A ground-state bootstrap for a spin-½ chain of period two with XXX, YY, ZX and Z terms

Each cell n ∈ ℤ has two spins ½, with Pauli matrices (Xₙ, Yₙ, Zₙ) and (X′ₙ, Y′ₙ, Z′ₙ), and

H = Σₙ [X′ₙXₙ₊₁X′ₙ₊₁ + Y′ₙYₙ₊₁ + 0.5 Z′ₙXₙ₊₁ − 0.5 Zₙ].

Without a trial state, bound ⟨Y′ₙYₙ₊₁⟩ and the energy per cell, e, in every translation-invariant ground state.

Bounds are rounded outwards (lower ones down, upper ones up). Widths and percentages come from the printed bounds.

A ground state is stationary and no local operator A can lower its energy, so ⟨[H, A]⟩ = 0 and ⟨A†[H, A]⟩ ≥ 0. For example,

[H, Xₙ] = 2i(−0.5Yₙ − Y′ₙ₋₁Zₙ),
[H, Zₙ] = 2i(Y′ₙ₋₁Xₙ − 0.5Z′ₙ₋₁Yₙ − X′ₙ₋₁YₙX′ₙ),
[H, X′ₙ] = 2i(0.5Y′ₙXₙ₊₁ − Z′ₙYₙ₊₁),
[H, Z′ₙ] = 2i(X′ₙYₙ₊₁ − X′ₙ₋₁XₙY′ₙ − Y′ₙXₙ₊₁X′ₙ₊₁).

A semidefinite program over locally translation-invariant density matrices on four spins (ordered 1, 1′, 2, …) gives only ⟨Y′ₙYₙ₊₁⟩ ≤ 1. Each line adds one equation, or the real part of one inequality, rescaled and with its strings translated to the origin. It was picked for its gain and brevity, from up to 12 violated ones tried at that step. Its value at the previous optimum and the program's new bound follow. Any last steps that gained almost nothing are left out.
- A = 2X₁ + iY₁: ⟨5Z₁ − 8Y′₁Y₂ − Z′₁X₂ − 2X′₁X₂X′₂⟩ ≥ 4 (was −8.00), and now ⟨Y′ₙYₙ₊₁⟩ ≤ 0.185.
- A = X′₁: ⟨2Y′₁Y₂ + Z′₁X₂⟩ ≤ 0 (was 0.19), and now ⟨Y′ₙYₙ₊₁⟩ ≤ 0.175.

Starting afresh from e ≤ 2.177:
- A = X₁ + iY₁: ⟨2Z₁ − 2Y′₁Y₂ − Z′₁X₂ − 2X′₁X₂X′₂⟩ ≥ 2 (was −4.58), and now e ≤ −0.499.
The short conditions tried left ⟨Y′ₙYₙ₊₁⟩ ≥ −1 almost or wholly unchanged.

The state may be averaged over complex conjugation and over the Pauli strings that commute with H, which settles many equations. With the remaining ones that fit the window (for single strings A within it), and the inequalities of all A on k adjacent spins, the bounds are as follows. Widths are those of e, relative to the estimate |e| ≈ 1.8584 from the trial state below.

spins | k | equations | ⟨Y′ₙYₙ₊₁⟩ | e | width / |e| | time
4 | 1 | 7 | −1 to 0.175 | −2.177 to −0.499 | 90% | 0.08 s
5 | 2 | 38 | −0.828 to −0.586 | −1.8589 to −1.519 | 18% | 1 s

A matrix-product state of bond dimension 16 has ⟨Y′ₙYₙ₊₁⟩ = −0.8179 and proves e ≤ −1.8584. On five spins:

conditions | ⟨Y′ₙYₙ₊₁⟩
equations only | −0.837 to 0.837
equations, k = 1 | −0.837 to 0.105
equations, k = 2 | −0.828 to −0.586
e ≤ −1.8584 only | −0.838 to −0.793
equations, k = 2, e ≤ −1.8584 | −0.8183 to −0.8153

The interval from commutators, of width 0.242, is 5.4 times wider than the one from the trial energy, of width 0.045. On five spins positivity alone gives e ≥ −1.8599, and commutators raise that to −1.8589, closing about 67% of its gap to −1.8584. Without a trial state, the best bounds are −0.828 ≤ ⟨Y′ₙYₙ₊₁⟩ ≤ −0.586 and −1.8589 ≤ e ≤ −1.519. They come from the first table's row for five spins. The programs' certificates are not printed.